Temple's inequality for a quartic single well

A particle on the line has H = −d²/dx² + V with V = x⁴/10 − x³/10 + x/2 (ħ²/2m = 1). E₀ is its lowest energy. Enclose E₀ from the mean and variance of H in simple states, with a proved bound on the next level.

Bounds are rounded outwards (lower ones down, upper ones up), ρ is rounded down, and energy variances are rounded up. Gaps and percentages come from the rounded numbers as printed.

Let E₁ be the next level. The harmonic potential V₀ = 9x²/25 + 36x/125 has levels eₙ = (3/5)(2n + 1) − 36/625. Since
  V − V₀ + 5/12 = x⁴/10 − x³/10 − 9x²/25 + 53x/250 + 5/12 = (1/10)(x² − x/2 − 2)² + (3/200)(x + 2/5)² + 107/7500 ≥ 0
min–max gives E₁ ≥ 1089/625 − 5/12 = 9943/7500.

If E₁ ≥ ρ, then (H − E₀)(H − ρ) ≥ 0, so a state of mean energy η < ρ and variance σ² gives Temple's bounds η − σ²/(ρ − η) ≤ E₀ ≤ η. Take ρ = 13/10.

For ψ = φ = e^(−3x²/8), (H − 1)ψ = (x⁴/10 − x³/10 − 9x²/16 + x/2 − 1/4)φ. Averaging over the normalized φ², x is Gaussian with mean 0 and variance 2/3, so ⟨x⟩ = 0, ⟨x²⟩ = 2/3, ⟨x³⟩ = 0, ⟨x⁴⟩ = 4/3, ⟨x⁵⟩ = 0, ⟨x⁶⟩ = 40/9, ⟨x⁷⟩ = 0 and ⟨x⁸⟩ = 560/27. Then
  (ψ, (H − 1)ψ) = ⟨x⁴/10 − x³/10 − 9x²/16 + x/2 − 1/4⟩ = 2/15 − 3/8 − 1/4 = −59/120
  ‖(H − 1)ψ‖² = ⟨x⁸/100 − x⁷/50 − 41x⁶/400 + 17x⁵/80 + 213x⁴/1280 − 41x³/80 + 17x²/32 − x/4 + 1/16⟩ = 28/135 − 41/90 + 71/320 + 17/48 + 1/16 = 3373/8640
so η = 1 − 59/120 = 61/120 and σ² = 3373/8640 − (59/120)² < 0.149. Thus E₀ ≥ 61/120 − 0.149/(13/10 − 61/120) = 18247/57000 > 0.3201.

For ψ = (1 − x/4 + x²/4)φ with φ = e^(−x²/2), Hψ = (x⁶/40 − x⁵/20 − x⁴/8 + 11x³/40 + x²/8 − x/4 + 1/2)φ. Averaging over the normalized φ², x is Gaussian with mean 0 and variance 1/2, so ⟨x⟩ = 0, ⟨x²⟩ = 1/2, ⟨x³⟩ = 0, ⟨x⁴⟩ = 3/4, ⟨x⁵⟩ = 0, ⟨x⁶⟩ = 15/8, ⟨x⁷⟩ = 0, ⟨x⁸⟩ = 105/16, ⟨x⁹⟩ = 0, ⟨x¹⁰⟩ = 945/32, ⟨x¹¹⟩ = 0 and ⟨x¹²⟩ = 10395/64. Then
  ‖ψ‖² = ⟨x⁴/16 − x³/8 + 9x²/16 − x/2 + 1⟩ = 3/64 + 9/32 + 1 = 85/64
  (ψ, Hψ) = ⟨x⁸/160 − 3x⁷/160 + x⁶/160 + x⁵/20 − 13x⁴/80 + 29x³/160 + 5x²/16 − 3x/8 + 1/2⟩ = 21/512 + 3/256 − 39/320 + 5/32 + 1/2 = 1503/2560
  ‖Hψ‖² = ⟨x¹²/1600 − x¹¹/400 − 3x¹⁰/800 + 21x⁹/800 − 9x⁸/1600 − 3x⁷/32 + 151x⁶/1600 + 13x⁵/160 − 79x⁴/320 + 17x³/80 + 3x²/16 − x/4 + 1/4⟩ = 2079/20480 − 567/5120 − 189/5120 + 453/2560 − 237/1280 + 3/32 + 1/4 = 5927/20480
so η = (1503/2560)/(85/64) = 1503/3400 and σ² = (5927/20480)/(85/64) − (1503/3400)² < 0.0225. Thus E₀ ≥ 1503/3400 − 0.0225/(13/10 − 1503/3400) > 0.4158.

So 0.4158 ≤ E₀ ≤ 0.4421, a gap of 3.5% of the zero-point energy (0.749). Numerically (uncertified) E₀ ≈ 0.43672. On the same scale the lower bounds 0.3201 and 0.4158 miss it by 16% and 2.8%, and the upper bounds 0.5084 and 0.4421 by 9.6% and 0.72%. Weinstein's η − σ, which is first order in σ, gives only E₀ ≥ 0.2920 for the last state.